Matching powers in a factorization for a sech-type well in two-dimensional hyperbolic space

(a) A particle in two-dimensional hyperbolic space of curvature −1 has H = −∇² + V with V = 7 sech²r − 6 sech⁴r − 9 sech⁶r (ħ²/2m = 1), where r is the distance from a fixed point. E₀ is its lowest energy. Choose the factorization so as to cancel as much of V as possible. Does it give E₀ exactly?
(b) As in (a), with V = (33/4) sech²r − 9 sech⁴r − 9 sech⁶r.

Bounds are rounded outwards (lower ones down, upper ones up). Percentages come from the rounded numbers as printed.

(a) The ground state has no node, so work among radial states. Here ∇²ψ = ψ″ + ψ′ coth r, with weight sinh r. Put y = sech²r ∈ (0, 1], so that y′ = −2y tanh r, tanh²r = 1 − y and V = 7y − 6y² − 9y³.

For real W(r), integrating ‖ψ′ + Wψ‖² by parts gives H = A†A + U, with A = d/dr + W and U = V + div W − W², where div W = W′ + W coth r. As A†A ≥ 0, E₀ ≥ inf U, and a number lies under U if the difference can be written with no negative term. Take W = (b + ay) tanh r, and cancel the coefficients in U of
  y³: a² − 9 = 0, take a = 3
  y²: −a² + 2ab + 3a − 6 = 6b − 6 = 0, so b = 1

With W = (1 + 3y) tanh r,
  div W = 1 − 2y + 9y² and W² = 1 + 5y + 3y² − 9y³
  U = 0
is constant. A annihilates χ = exp(−∫W), and W → 1 as r → ∞, so χ is normalizable. So E₀ = 0 exactly.

For comparison: take ψ = (1 + 4y)φ with φ = sech r, so that ψ′/φ = (−1 − 12y) tanh r. Averaging over the normalized φ², ⟨yⁿ⁺¹⟩/⟨yⁿ⟩ = (2n + 1)/(2n + 3), so ⟨y⟩ = 1/3, ⟨y²⟩ = 1/5, ⟨y³⟩ = 1/7, ⟨y⁴⟩ = 1/9 and ⟨y⁵⟩ = 1/11. Then
  norm = ⟨1 + 8y + 16y²⟩ = 1 + 8/3 + 16/5 = 103/15
  kinetic = ⟨1 + 23y + 120y² − 144y³⟩ = 1 + 23/3 + 24 − 144/7 = 254/21
  potential = ⟨7y + 50y² + 55y³ − 168y⁴ − 144y⁵⟩ = 7/3 + 10 + 55/7 − 56/3 − 144/11 = −2672/231
and E₀ ≤ (254/21 − 2672/231)/(103/15) = 610/7931 < 0.077. That is too high by 31% of the binding energy (0.250 below the continuum at 1/4).

(b) Put y = sech²r ∈ (0, 1], so that y′ = −2y tanh r, tanh²r = 1 − y and V = 33y/4 − 9y² − 9y³.

Take W = (b + ay) tanh r, and cancel the coefficients in U of
  y³: a² − 9 = 0, take a = 3
  y²: −a² + 2ab + 3a − 9 = 6b − 9 = 0, so b = 3/2

With W = (3/2 + 3y) tanh r,
  div W = 3/2 − 3y/2 + 9y² and W² = 9/4 + 27y/4 − 9y³
  U = −3/4
is constant. A annihilates χ = exp(−∫W), and W → 3/2 as r → ∞, so χ is normalizable. So E₀ = −3/4 exactly.

For comparison: the state ψ = (sech r)^a has ⟨yⁿ⁺¹⟩/⟨yⁿ⟩ = (2a + 2n − 1)/(2a + 2n + 1), and kinetic energy 2a²/(2a + 1). So ⟨H⟩ = 2a²/(2a + 1) + 33(2a − 1)/(4(2a + 1)) − 9(2a − 1)/(2a + 3) − 9(2a − 1)/(2a + 5), which has a minimum near a = 3.40, and a = 3 gives E₀ ≤ 18/7 + 165/28 − 5 − 45/11 = −193/308 < −0.626. That is too high by 12% of the binding energy (1.00 below the continuum at 1/4).